Squares of differential operators for a quartic dispersion

(a) On the line, with p = −i d/dx, let H = p⁴ + px²p + 3x⁴ − 3x². Enclose E₀, the infimum of ⟨H⟩.
(b) As in (a), with H = p⁴ + 2px²p + 3x⁴ − 3x².

Bounds are rounded outwards (lower ones down, upper ones up). Gaps and percentages come from the rounded numbers as printed.

(a) H is real, so take ψ real. Products are reduced by parts: ∫fψψ′ = −½∫f′ψ², ∫fψ′ψ″ = −½∫f′ψ′² and ∫fψψ″ = ∫(½f″ψ² − fψ′²).

The squares
  ‖ψ″ − (1/2)x²ψ + (1/2)ψ‖² = ⟨p⁴ + px²p − p² + (1/4)x⁴ − (1/2)x² − 3/4⟩
  (11/4)‖x²ψ − (7/11)ψ‖² = ⟨(11/4)x⁴ − (7/2)x² + 49/44⟩
  ‖ψ′ + xψ‖² = ⟨p² + x² − 1⟩
add up to ⟨H − 7/11⟩, so E₀ ≥ 7/11 > 0.636.

Mixing xψ′ into the squares does better:
  ‖ψ″ + (43/25)x²ψ + (21/10)xψ′ + (22/25)ψ‖² = ⟨p⁴ + (97/100)px²p − (193/50)p² + (1849/625)x⁴ − (9761/1250)x² + 1479/625⟩
  (26/625)‖x²ψ + (35/52)xψ′ − (21/26)ψ‖² = ⟨(49/2600)px²p + (26/625)x⁴ − (189/1250)x² + 1617/32500⟩
  (29/2600)‖xψ′ + (38/29)ψ‖² = ⟨(29/2600)px²p + 171/37700⟩
  (193/50)‖ψ′ + (218/193)xψ‖² = ⟨(193/50)p² + (23762/4825)x² − 109/25⟩
  (34/965)‖xψ‖² = ⟨(34/965)x²⟩
These add up to ⟨H − 1406/725⟩, so E₀ ≥ 1406/725 > 1.939.

The state e^(−5x²/8) has ⟨p⁴⟩ = 75/64, ⟨px²p⟩ = 3/4, ⟨x⁴⟩ = 12/25 and ⟨x²⟩ = 2/5, so E₀ ≤ 75/64 + 3/4 + 36/25 − 6/5 = 3459/1600 < 2.162.

The state (1 + x²/3)e^(−5x²/6) has ⟨p⁴⟩ = 1475/1476, ⟨px²p⟩ = 131/164, ⟨x⁴⟩ = 423/820 and ⟨x²⟩ = 35/82, so E₀ ≤ 1475/1476 + 131/164 + 1269/820 − 105/82 = 15241/7380 < 2.066.

So 1.939 ≤ E₀ ≤ 2.066, a gap of 5.5% of the height above the least value of H's Weyl symbol (2.29). Numerically (uncertified) E₀ ≈ 2.0420. On the same scale the lower bounds 0.636 and 1.939 miss it by 61% and 4.5%, and the upper bounds 2.162 and 2.066 by 5.2% and 1.0%.

(b) The squares
  ‖ψ″ − x²ψ + ψ‖² = ⟨p⁴ + 2px²p − 2p² + x⁴ − 2x² − 1⟩
  2‖x²ψ − (5/8)ψ‖² = ⟨2x⁴ − (5/2)x² + 25/32⟩
  2‖ψ′ + (17/20)xψ‖² = ⟨2p² + (289/200)x² − 17/10⟩
  (11/200)‖xψ‖² = ⟨(11/200)x²⟩
add up to ⟨H − 307/160⟩, so E₀ ≥ 307/160 > 1.918.

Mixing xψ′ into the squares does better:
  ‖ψ″ + (17/10)x²ψ + (23/10)xψ′ + ψ‖² = ⟨p⁴ + (189/100)px²p − (43/10)p² + (289/100)x⁴ − (833/100)x² + 21/10⟩
  (11/100)‖x²ψ + (9/11)xψ′‖² = ⟨(81/1100)px²p + (11/100)x⁴ − (27/100)x²⟩
  (2/55)‖xψ′‖² = ⟨(2/55)px²p⟩
  (43/10)‖ψ′ + (49/43)xψ‖² = ⟨(43/10)p² + (2401/430)x² − 49/10⟩
  (7/430)‖xψ‖² = ⟨(7/430)x²⟩
These add up to ⟨H − 14/5⟩, so E₀ ≥ 14/5 = 2.8.

The state e^(−5x²/8) has ⟨p⁴⟩ = 75/64, ⟨px²p⟩ = 3/4, ⟨x⁴⟩ = 12/25 and ⟨x²⟩ = 2/5, so E₀ ≤ 75/64 + 3/2 + 36/25 − 6/5 = 4659/1600 < 2.912.

The state (1 + x²/4)e^(−3x²/4) has ⟨p⁴⟩ = 273/304, ⟨px²p⟩ = 179/228, ⟨x⁴⟩ = 299/513 and ⟨x²⟩ = 77/171, so E₀ ≤ 273/304 + 179/114 + 299/171 − 77/57 = 7841/2736 < 2.866.

So 2.800 ≤ E₀ ≤ 2.866, a gap of 2.5% of the height above the least value of H's Weyl symbol (2.61). Numerically (uncertified) E₀ ≈ 2.8558. On the same scale the lower bounds 1.918 and 2.800 miss it by 36% and 2.1%, and the upper bounds 2.912 and 2.866 by 2.2% and 0.39%.